C–H stretches of ethyl selenocyanate with 2 quanta

In ethyl selenocyanate (SMILES CC[Se]C#N), with the dihedral C–C–Se–C near 180°, take 2 C–H bonds that share their C atom, namely those of the CH₂ group, and no other motion. With Δrᵢ a bond's extension and Morse parameters a = 1.95 Å⁻¹, let xᵢ = aᵢΔrᵢ ∈ ℝ, pᵢ = −i∂/∂xᵢ and yᵢ = 1 − exp(−xᵢ). Masses, angles and B3LYP/def2-SVP force constants, rounded, give in cm⁻¹

H = 68.9(p₁² + p₂²) − 3.51p₁p₂ + 35600(y₁² + y₂²) + 310y₁y₂.

With eigenvalues E₀ ≤ E₁ ≤ … counted by multiplicity, enclose the cluster E₃ to E₅, in which the bonds share 2 quanta. All claims are about this model, not about experiment.

Bounds, including derived ones and the highest Ritz value, are rounded outwards (lower ones down, upper ones up), and the fraction paid for each cross term is rounded up. Percentages come from the printed numbers.

Uncoupled, the Morse levels are 3132.309(v + ½) − 68.9(v + ½)². In products of those states the cluster's diagonal energies are 8949.8 for |20⟩, |02⟩; 9088.2 for |11⟩. Moving one quantum gives elements such as ⟨20|H|11⟩ = −42.2; for harmonic bonds 1 and 2 with a single quantum it would be −1.755·22.73 + 155/22.73 = −33.1, where 22.73 is √(35600/68.9). The eigenvalues of this block are the usual local-mode estimate, and are not bounds.

To count levels, pay for each cross term out of its two squares (2|ab| ≤ a² + b²). That leaves 0.974 of the pᵢ² terms and 0.995 of the yᵢ² terms, so H is at least a sum of Morse oscillators with levels 3083.583(v + ½) − 67.1086(v + ½)². It gives E₃ ≥ 8814.5, which is 111 too low. But it has just 6 states with at most 2 quanta, and the lowest of the others, |03⟩, proves E₆ ≥ 11495.4.

That is 2385 above the highest Ritz value in those 6 products, 9110.49, so Temple's inequality, with that Ritz vector's variance, gives E₅ ≥ 9107.38. For the other levels it would divide by spacings inside the cluster. Lehmann's method needs only the outer gap: if (H − λ)(H − 11495.4) is negative on a j-dimensional space, then E_(6−j) > λ. The table gives the distance between Lehmann's and Ritz's bounds before rounding, for three levels and for the widest in the cluster, which is also given relative to the cluster's spread of 184.

quanta in the basis | functions | E₀ | E₃ | E₅ | widest | widest/spread | time
≤ 2 | 6 | 0.022 | 2.4 | 3.1 | 3.1 | 1.7% | 20 ms
≤ 4 | 15 | 0.00016 | 0.44 | 0.27 | 0.44 | 0.24% | 20 ms
≤ 6 | 28 | 2.7×10⁻⁶ | 0.0070 | 0.0041 | 0.0070 | 0.0038% | 30 ms
≤ 8 | 45 | 1.4×10⁻⁷ | 0.00017 | 0.00012 | 0.00017 | 9.2×10⁻⁵% | 40 ms

The best enclosures are 3097.67022 ≤ E₀ ≤ 3097.67023 and the following. The last column is the Ritz state's weight on products with all quanta in one bond, uncertified.

level | enclosure | block's eigenvalue | which is | weight
E₃ | [8925.51312, 8925.51330] | 8926.500 | too high | 0.88
E₄ | [8950.17463, 8950.17479] | 8951.18 | too high | 1.00
E₅ | [9109.19413, 9109.19426] | 9110.20 | too high | 0.12

The same calculation encloses the lower clusters. The lowest 2 levels of a cluster span [61.820, 61.821] with 1 quantum and [24.661, 24.662] with 2. So for these C–H bonds the span provably shrinks from 1 to 2 quanta.

Gaps and ratios use the printed bounds unless stated. Intermediate decimals and uncertified values are each rounded from full precision.